When does the finite-range well r(1 − r⁴)² first bind in the s wave? Pointwise and averaged bounds

Take H = −∇² − g v(r) (ħ = 1, mass ½) in the continuum in three dimensions, with v(r) = r(1 − r⁴)² for r < 1 and v = 0 beyond. Bound states with ℓ = 0 appear at g = g₁, g₂, …. Write the radial function at zero energy as f, and bound g₁ by iterating from f₀ = 1 − r/2. Compare the start 1 − r⁴/5, and the case of ℓ = 1.

Bounds are rounded outwards (lower ones down, upper ones up), and Temple's parameter ρ is rounded down. Errors and gaps come from the printed numbers.

Let h = Gf be the bounded solution of −h″ − 2h′/r = v f on r ≤ 1 with h′(1) = −h(1), which joins on to the radial function 1/r outside. G has a positive kernel and eigenvalues 1/gⱼ, so g₁ lies between the extremes of f/Gf for any positive f (Collatz–Wielandt). Put fₙ₊₁ = Gfₙ.

v f₀ = r − r²/2 − 2r⁵ + r⁶ + r⁹ − r¹⁰/2
f₁ = 179/1848 − r³/12 + r⁴/40 + r⁷/28 − r⁸/72 − r¹¹/132 + r¹²/312
f₀/f₁ has an interior minimum just above 8.44 at r ≈ 0.59, and has its maximum 1/(179/1848) = 1848/179 ≈ 10.324 at r = 0. Then f₂ is found in the same way, but not written out.

G is symmetric, so aᵢ₊ⱼ = ∫₀¹ r² v fᵢ fⱼ dr depends only on i + j, and each aₖ/aₖ₊₁ is a Rayleigh quotient above g₁.
a₀ = 1/4 − 1/5 + 1/24 − 1/4 + 2/9 − 1/20 + 1/12 − 1/13 + 1/56 = 125/3276 ≈ 0.03815629
a₁ ≈ 0.0044358556, a₀/a₁ ≈ 8.601788
a₂ ≈ 0.00051590328, a₁/a₂ ≈ 8.598231
a₃ ≈ 0.000060001966, a₂/a₃ ≈ 8.598106
a₄ ≈ 6.9785138×10⁻⁶, a₃/a₄ ≈ 8.598101

Temple's inequality needs a number ρ ≤ g₂. Here Tr G = ∫₀¹ r v dr = 32/231 ≈ 0.13853, so g₁ ≤ a₁/a₂ ≤ 8.599 gives g₂ ≥ 1/(32/231 − 1/8.599) ≥ 44.9. With ρ = 44.9, g₁ ≥ (ρaₖ₊₁ − aₖ)/(ρaₖ₊₂ − aₖ₊₁) if the numerator is positive, and k = 0 gives about 0.1610136/0.01872820. The row for fₙ gives the extremes of fₙ₋₁/fₙ, and then Temple's lower and Rayleigh's upper bound from the unrounded moments up to a₂ₙ, each pair with its relative gap.

iterate | least ratio | greatest | gap/g₁ | Temple | Rayleigh | gap/g₁
f₁ | 8.44 | 10.33 | 22% | 8.59738 | 8.59824 | 0.010%
f₂ | 8.5926 | 8.634 | 0.48% | 8.59809962 | 8.59810091 | 0.000015%

A validated node count gives 8.598100579 < g₁ < 8.598100580, and g₂ ≈ 94.18. Measured from the middle of that interval, the last step divided the least ratio's error by 29 and Rayleigh's by 420. Knowing g₂ ≥ 94.1 would raise Temple's bound at f₂ to 8.59810036, and cut its error from 0.000011% to 2.6×10⁻⁶%.

Starting instead from f₀ = 1 − r⁴/5:
v f₀ = r − 11r⁵/5 + 7r⁹/5 − r¹³/5
f₁ = 256/1925 − r³/12 + 11r⁷/280 − 7r¹¹/660 + r¹⁵/1200
f₀/f₁ has its minimum 1/(256/1925) = 1925/256 ≈ 7.5195 at r = 0, and has its maximum (4/5)/(19/240) = 192/19 ≈ 10.105 at r = 1. Indeed f₀ − (1925/256)f₁ = r³(38500 − 12288r − 18150r⁴ + 4900r⁸ − 385r¹²)/61440 ≥ 0.
v f₁ = 256r/1925 − r⁴/12 − 512r⁵/1925 + 173r⁸/840 + 256r⁹/1925 − 797r¹²/4620 + 1889r¹⁶/30800 − 27r²⁰/2200 + r²⁴/1200
f₂ = 120919/7707700 − 64r³/5775 + r⁶/504 + 64r⁷/13475 − 173r¹⁰/92400 − 64r¹¹/63525 + 797r¹⁴/970200 − 1889r¹⁸/10533600 + 27r²²/1113200 − r²⁶/842400
f₁/f₂ has its minimum (256/1925)/(120919/7707700) = 1025024/120919 ≈ 8.4769 at r = 0, and has its maximum (19/240)/(621766/68139225) = 86309685/9948256 ≈ 8.6759 at r = 1.
a₀ = 1/4 − 3/10 + 23/150 − 3/100 + 1/500 = 113/1500 ≈ 0.07533333
a₁ = 8360992/960143625 ≈ 0.008708064, a₀/a₁ ≈ 8.650985
a₂ ≈ 0.00101226905, a₁/a₂ ≈ 8.602519
So a₁/a₂ gives g₁ ≤ 8.6026, an error of 0.052% instead of 0.0016%, and f₁/f₂ lies between 8.47 and 8.676, a gap of 2.4% instead of 0.48%.

For ℓ = 1, the radial function is r f, −h″ − 4h′/r = v f with h′(1) = −3h(1), and aᵢ₊ⱼ = ∫₀¹ r⁴ v fᵢ fⱼ dr. From f₀ = 1 − 3r/4:
v f₀ = r − 3r²/4 − 2r⁵ + 3r⁶/2 + r⁹ − 3r¹⁰/4
f₁ = 281/11088 − r³/18 + 3r⁴/112 + r⁷/35 − 3r⁸/176 − r¹¹/154 + r¹²/240
f₀/f₁ has an interior minimum just above 30.8 at r ≈ 0.47, and has its maximum (1/4)/(4/693) = 693/16 = 43.3125 at r = 1.
v f₁ = 281r/11088 − r⁴/18 − 265r⁵/11088 + 44r⁸/315 − 251r⁹/5544 − 59r¹²/495 + 601r¹³/9240 + 16r¹⁶/385 − 67r¹⁷/2640 − r²⁰/154 + r²¹/240
f₂ = 149504/194322975 − 281r³/199584 + r⁶/972 + 53r⁷/155232 − 22r¹⁰/20475 + 251r¹¹/853776 + 59r¹⁴/117810 − 601r¹⁵/2494800 − 8r¹⁸/72765 + 67r¹⁹/1103520 + r²²/84700 − r²³/143520
f₁/f₂ has an interior minimum just above 32.86 at r ≈ 0.31, and has its maximum (4/693)/(1326824/7960127175) = 11486475/331706 ≈ 34.628 at r = 1.
a₀ = 1/6 − 3/14 + 9/128 − 1/5 + 3/11 − 3/32 + 1/14 − 1/10 + 9/256 = 2441/295680 ≈ 0.008255547
a₁ ≈ 0.00024287614, a₀/a₁ ≈ 33.99077
a₂ ≈ 7.1982243×10⁻⁶, a₁/a₂ ≈ 33.74112
a₃ ≈ 2.1360007×10⁻⁷, a₂/a₃ ≈ 33.69954
a₄ ≈ 6.3399080×10⁻⁹, a₃/a₄ ≈ 33.69135
Tr G = 32/693 ≈ 0.046176 and g₁ ≤ a₁/a₂ ≤ 33.75 allow ρ = 60.4. Temple's quotient at f₂ is about (5.70322×10⁻⁶)/(1.69330×10⁻⁷), so the moments give 33.6810 ≤ g₁ ≤ 33.6914, while f₁/f₂ lies between 32.86 and 34.63. These gaps are 0.031% and 5.3% of the node count's g₁ ≈ 33.69.